A particle in a floor plan of 13 rectangles

· A B · ·
C D E F ·
G H I J K
L M · · ·

The columns are 1, 2, 4, 2 and 3 wide, and the rows, from the top, 4, 1, 1 and 1 high. Bound the lowest eigenvalue λ of the continuum −∇² in the lettered region, with ψ = 0 on its walls. Where is the coarse lower bound's slack?

Bounds are rounded outwards (lower ones down, upper ones up). Gaps come from the printed bounds.

Enlarging the region lowers λ, so the enclosing 12×7 box gives λ ≥ π²(1/144 + 1/49) ≥ 0.2699. Rounding it into a disc of the same area 48 also lowers it (Faber–Krahn), so λ ≥ 2.4048²π/48 ≥ 0.3785. Along a wall-to-wall chord of length ℓ, the kinetic energy is at least π²/ℓ² per unit probability. Summed over the axis-parallel chords through a point, 1/ℓ² is 1/144 + 1/49 = 193/7056 in H; 1/81 + 1/49 = 130/3969 in D; 1/144 + 1/36 = 5/144 in I; 1/81 + 1/36 = 13/324 in E; 1/49 + 1/36 = 85/1764 in A; 1/36 + 1/36 = 1/18 in B; and no less in C, F, G, J, K, L and M. So λ ≥ 193π²/7056 ≥ 0.2699.

The inscribed 6×6 rectangle ABDEHI gives λ ≤ π²/18 ≤ 0.5484. A better trial state mixes the normalized ground states of three rectangles, each extended by zero: u₁ on ABDEHI (6×6, level 0.5484), u₂ on CDGHLM (3×3, level 2.194) and u₃ on CDEFGHIJ (9×2, level 2.590). Where they overlap, (∫uᵢuⱼ, ∫∇uᵢ·∇uⱼ) is (0.0675, −0.0740) for u₁u₂; (0.329, 0.131) for u₁u₃; (0.290, 0.354) for u₂u₃. These are rounded to the safe side, and ψ = 50u₁ + 3u₂ + u₃ has ∫ψ² ≥ 2564.89 and ∫|∇ψ|² ≤ 1386.36, so λ ≤ 0.5406.

Hersch's method gives each shared edge its own number p, and adds p∫ψ² over that edge to the energy on one side and −p∫ψ² on the other, which changes nothing in total. Each rectangle then separates into intervals with these Robin coefficients at their ends (∞ at walls), and λ is at least the lowest rectangle's level. The table gives each interval's two coefficients and its ground state, with rounded constants and coordinates measured within the rectangle, and adds up the exact levels, each rounded down.

rectangle | x ends: ground state | y ends: ground state | level ≥
A | (∞, −0.27): sin(0.561x) | (0.11, ∞): sin(0.452(4−y)) | 0.314 + 0.204 = 0.518
B | (0.27, ∞): sin(0.514(4−x)) | (0.23, ∞): sin(0.500(4−y)) | 0.263 + 0.250 = 0.513
C | (∞, −1.69): sinh(1.54x) | (0.23, ∞): sin(1.70(1−y)) | −2.378 + 2.906 = 0.528
D | (1.69, −0.14): sin(0.505x + 0.29) | (0.46, −0.11): cos(0.517y − 0.73) | 0.255 + 0.267 = 0.522
E | (0.14, 1.72): sin(0.415(4−x) + 0.24) | (0.84, −0.23): cos(0.587y − 0.96) | 0.172 + 0.344 = 0.516
F | (−1.72, ∞): sinh(1.72(2−x)) | (0.57, ∞): sin(1.87(1−y)) | −2.947 + 3.486 = 0.539
G | (∞, −0.91): sin(0.515x) | (0.67, −0.23): cos(0.499y − 0.93) | 0.265 + 0.248 = 0.513
H | (0.91, 0.1): sin(0.585x + 0.57) | (1.26, −0.46): sin(0.417y + 0.32) | 0.341 + 0.173 = 0.514
I | (−0.1, 0.85): sin(0.223(4−x) + 0.26) | (∞, −0.84): sin(0.682y) | 0.049 + 0.464 = 0.513
J | (−0.85, 3.05): sinh(0.813(2−x) + 0.27) | (∞, −0.57): sin(1.09y) | −0.661 + 1.184 = 0.523
K | (−3.05, ∞): sinh(3.05(3−x)) | (∞, ∞): sin(πy) | −9.303 + 9.869 = 0.566
L | (∞, −1.13): sinh(0.633x) | (∞, −0.67): sin(0.963y) | −0.401 + 0.927 = 0.526
M | (1.13, ∞): sin(1.17(2−x)) | (∞, −1.26): sinh(0.907y) | 1.367 − 0.822 = 0.545

Hence λ ≥ 0.513, set by B, G and I. Subdividing tightens this. Each row below uses the optimal p on its grid for the lower bound, and Rayleigh–Ritz with piecewise biquadratic functions for the upper one. Graded parts grow as 1:3:5:… from both ends.

parts per side | numbers p | functions | lower | upper | gap/upper | time
1 | 17 | 35 | 0.516 | 0.535 | 3.6% | 10 ms
2 equal | 86 | 173 | 0.5212 | 0.5298 | 1.6% | 30 ms
4 equal | 380 | 761 | 0.5247 | 0.5287 | 0.76% | 60 ms
8 equal | 1592 | 3185 | 0.5266 | 0.5284 | 0.34% | 0.2 s
8 graded | 1592 | 3185 | 0.52737 | 0.52821 | 0.16% | 0.2 s
16 graded | 6512 | 13025 | 0.52793 | 0.52817 | 0.045% | 1.2 s

The certificate's 0.513 closes 90% of the gap between Faber–Krahn's 0.3785 and the upper bound 0.52817.

With undivided rectangles, the best p makes all 13 levels equal, and their Lagrange multipliers act as probabilities. On the best trial state the 13 inequalities have a total slack of 0.52817 − 0.516 ≈ 0.012. The shares, uncertified, are:

rectangle | multiplier | trial probability | slack
B | 59.3% | 61.0% | 3.5%
A | 15.4% | 15.7% | 6.3%
E | 14.4% | 14.2% | 21.2%
D | 5.3% | 4.6% | 28.3%
I | 2.8% | 2.7% | 5.2%
H | 2.2% | 1.5% | 26.2%
M | 0.2% | 0.1% | 4.8%
C | 0.1% | 0.1% | 2.2%
F | 0.1% | <0.1% | 1.7%
the other four together | 0.2% | 0.1% | 0.6%